Bose–Hubbard model on the zigzag chain at filling 3/4

Each site of the infinite zigzag chain (short bonds join i to i + 1, and long bonds i to i + 2) holds any number of bosons, n = b†b. A site has 2 short bonds and 2 long bonds.
H = −Σ_short K_ij − ½ Σ_long K_ij + Σ u_i, with K_ij = b_i†b_j + h.c. and u = (3/2)n(n − 1).
Bound e, the lowest energy per site at mean density ⟨n⟩ = 3/4.

Bounds and percentage ranges are rounded outwards (lower ends down, upper ends up). Gaps and other percentages come from the printed numbers.

Anderson's bound writes H as a sum of overlapping cluster Hamiltonians h, each at least its lowest level. A chemical potential handles the density: replacing u by v = u + 1.7n shifts e by 1.275. Each h conserves N = Σ n, so small N can be diagonalized (levels at or near the minimum are rounded down, to certified floors). For the tail of large N, h is bounded by a sum of one-site floors, since ±K_ij ≤ n_i + n_j.
A short bond has h = −K₁₂ + (1/3)(v₁ + v₂). On |1, 1⟩, |2, 0⟩ (symmetrized) it is [17/15, −2; −2, 32/15]. For N = 0…2 the lowest levels are 0, −0.4334, −0.428. For whole n the floor is 0.5n² − (14/15)n ≥ 0.6n − 16/15 on each end, so h ≥ 0.6N − 32/15, which is at least −0.3334 from N = 3 on.
A long bond has 1/2 times the h of a short bond.
So e ≥ −1.275 − 0.4334 − 0.2167 ≥ −1.926.

For the star of bonds around a site, let h be 0.57u + 0.69n at the centre, plus the mean of 0.29u + 0.56n − K over its 2 short neighbours, plus the mean of 0.14u + 0.29n − 0.5K over its 2 long neighbours. For N = 0…6 the lowest levels are 0, −0.352, −0.534, −0.6128, −0.612, −0.537, −0.39, and none is below −0.173 from there to N = 9. For whole n the floor is 0.855n² − 1.665n ≥ 0.3n − 1.11 on the centre, 0.2175n² − 0.4375n ≥ 0.3n − 0.605 on each of 2 tips and 0.105n² − 0.21n ≥ 0.3n − 0.6 on each of 2 tips, so h ≥ 0.3N − 3.52, which is at least −0.52 from N = 10 on. The stars add up to H with u replaced by u + 1.54n, so e ≥ −1.155 − 0.6128 ≥ −1.768.

Trial states bound e from above. The best Gutzwiller product of one-site states that was found has probabilities P(0), P(1), … ≈ 0.393, 0.476, 0.120, 0.011, <0.001, … with |⟨b⟩| = 0.84. From its unrounded amplitudes, on-site energy 0.4634 and hopping −2.1006 give e ≤ −1.637. Products of clusters of 2 sites, holding 1/2 of the short bonds, give −1.648. Matrix-product states of bond dimension 2, 4, 8 and 12 give −1.695, −1.705, −1.706 and −1.706.

In the table, a cluster's bonds first have equal weights within a class, each with its share of its ends. Then each u, n and bond gets its own weight. The chemical potential is optimized for every entry. Sectors up to the listed N (lower for a row's smaller clusters) are certified one by one, on symmetric states, which hold the lowest level by Perron–Frobenius. A double star is a bond and every bond that touches it. A star's rim is the bonds among its tips. 'With all neighbours' adds every adjacent site, and all bonds among them. An asterisk means that the tail's floor is reached, so a higher N could do better. Gaps from the reweighted bounds to −1.706 are relative to T = 2.11, the size of the hopping energy in the matrix-product state.
clusters | sites | N ≤ | states in the largest sector | e ≥ (equal) | e ≥ (reweighted) | gap | seconds
bonds | 2, 2 | 24 | 13 | −1.922 | −1.922 | 10% | 0.1
triangles | 3 | 6 | 16 | −1.842 | −1.842 | 6.4% | 0.06
two triangles on one bond | 4 | 7 | 60 | −1.810 | −1.808 | 4.8% | 0.1
stars | 5 | 10 | 336 | −1.769 | −1.767 | 2.9% | 0.5
stars with their rims | 5 | 10 | 511 | −1.770 | −1.766 | 2.8% | 0.7
6 consecutive sites | 6 | 12 | 3108 | −1.753 | −1.748 | 2.0% | 1
double stars | 6, 7 | 17 | 50556 | −1.749 | −1.740 | 1.6% | 20
triangles with all neighbours | 7 | 17 | 50556 | −1.746 | −1.739 | 1.6% | 12
bonds with all neighbours | 6, 7 | 17 | 50556 | −1.751 | −1.739 | 1.6% | 20
8 consecutive sites | 8 | 15 | 85272 | −1.744 | −1.734* | 1.3% | 30

For the 8 consecutive sites, leaving the weights of n, of u or of the bonds unoptimized gives −1.738, −1.743 or −1.743. With all weights free, also making equivalent sites agree on every P(n) up to n = 4 adds nothing visible. Thus −1.734 ≤ e ≤ −1.706, and the Gutzwiller bound is too high by 3.2% to 4.6% of T.

With the hopping scaled by s, using reweighted 6 consecutive sites:
s | e ≥ | Gutzwiller e ≤ | its largest |⟨b⟩|
1/4 | −0.279 | −0.223 | 0.66
1/2 | −0.719 | −0.632 | 0.79
3/4 | −1.222 | −1.120 | 0.82
5/4 | −2.286 | −2.168 | 0.85
3/2 | −2.831 | −2.707 | 0.85
2 | −3.932 | −3.799 | 0.86
As e is concave in s, the true hopping energy at s = 1 is at least (−3.932 + 1.706)/1 = −2.226 and at most (−1.706 + 0.719)/0.5 = −1.974.